Two bosons and an impurity in a one-dimensional trap

Two identical bosons A of mass 1 and an atom B of mass 3 move on a continuous line, each in a harmonic trap with ħ = ω = 1. Pairs repel by gδ(x − x′), with g(AA) = 5 and g(AB) = 1. E is the second level of odd parity of the internal motion, without the centre of mass's ½.

Bounds are rounded outwards (lower ones down, upper ones up). Gaps come from the printed numbers.

In mass-scaled coordinates this is a plane oscillator, where a pair of reduced mass μ makes a δ line of strength γ = g√μ: 5√(1/2) = 3.5355 for AA and 1√(3/4) = 0.86603 for AB. Each ordering fills a wedge of angle φ, with cos²φ = (1/2) × (3/4)/1² = 3/8 (52.24°) for AAB and cos²φ = (3/4) × (3/4)/3² = 1/16 (75.52°) for ABA. Free levels are 2, 4, 4, 6, 6, 6, 8, 8, …, and hard cores on all three pairs give 1 + 360°/75.52° in ABA, so 4 ≤ E ≤ 5.767.

In the free states with (3, 0) and (1, 2) quanta along and across AA, √π V = 3.5355 × [[1, 0], [0, 1/2]] + 2 × 0.86603 × [[0.2725, −0.0254], [−0.0254, 0.5830]] ≈ [[4.007, −0.044], [−0.044, 2.778]], with eigenvalues 2.776 and 4.009, so first order estimates 4 + 2.776/√π = 5.566.

Weinstein weakens each line by letting it act on only n Hermite modes. With G their free resolvent, each negative eigenvalue of 1/γ + G(ε) is a level lifted above ε. Take ε = 4.23 and the mode x exp(−x²/2), which leaves 2.73 for the motion across. On one line G = Γ(−1.115)/2Γ(−0.615) = −1.1237. Between lines whose directions differ by θ, √π G = Σⱼ C(2j, j) 4⁻ʲ cos²ʲ⁻¹θ (cos²θ − 2j sin²θ)/(2j + 2 − ε):
AA and AB, θ = 52.24°: √(3/8) × [−1/2.23 + (7/16)/0.23 − (153/512)/1.77 − (1215/8192)/3.77 − 0.0667/5.77 + …], so the whole series gives G = 0.4244
AB and the other AB, θ = 180° − 75.52°: −√(1/16) × [−1/2.23 + (29/32)/0.23 − (177/2048)/1.77 − 0.00679/3.77 − 0.000497/5.77 + …], so G = −0.4854.
On AA and the normalized sum of the AB modes (whose coupling to AA gains √2), 1/γ + G = [[0.2828 − 1.1237, 0.6002], [0.6002, 1.1547 − 1.1237 − 0.4854]], with eigenvalues −1.28 and −0.017. Of three free levels under 4.23, one can stay, so E ≥ 4.23. At 4.28, [[−0.612, 0.436], [0.436, −0.127]] lifts one of three, too few.

Rayleigh–Ritz with polynomials in each wedge's polar coordinates gives upper bounds. Gaps are relative to the shift from 4, about 0.889.
n | trial functions | lower | upper | gap | time
1 | hard cores | 4.23 | 5.77 | 173% | 80 ms
2 | 12 | 4.88 | 5.25 | 42% | 80 ms
4 | 40 | 4.889401 | 4.889436 | 0.0039% | 90 ms
8 | 84 | 4.88940873 | 4.88940892 | 2.1×10⁻⁵% | 0.12 s
So 4.88940873 ≤ E ≤ 4.88940892. Eight modes give 4.208 without AA (whose trial ⟨V⟩ is 0.175) and 4.607 without AB (whose trial ⟨V⟩ is 0.212).

The same methods enclose the other low levels of this symmetry.
level | free | bounds (lower at n = 8) | all cores hard
lowest | 2 | [3.166699, 3.166754] | 1 + 180°/52.24° ≈ 4.446 in AAB
third | 4 | [5.07306, 5.07328] | 3 + 180°/52.24° ≈ 6.446 in AAB
fourth | 6 | [6.678360, 6.678361] | 3 + 360°/75.52° ≈ 7.767 in ABA
fifth | 6 | [6.888226, 6.888228] | 1 + 360°/52.24° ≈ 7.891 in AAB
sixth | 6 | [7.00200, 7.00252] | 5 + 180°/52.24° ≈ 8.446 in AAB

Scaling all couplings:
g(AA), g(AB) | lower at n = 16 | upper
0.5, 0.1 | 4.1503880 | 4.1503882
2.5, 0.5 | 4.6050563 | 4.6050573
10, 2 | 5.1402514 | 5.1402522
50, 10 | 5.5752889 | 5.5752892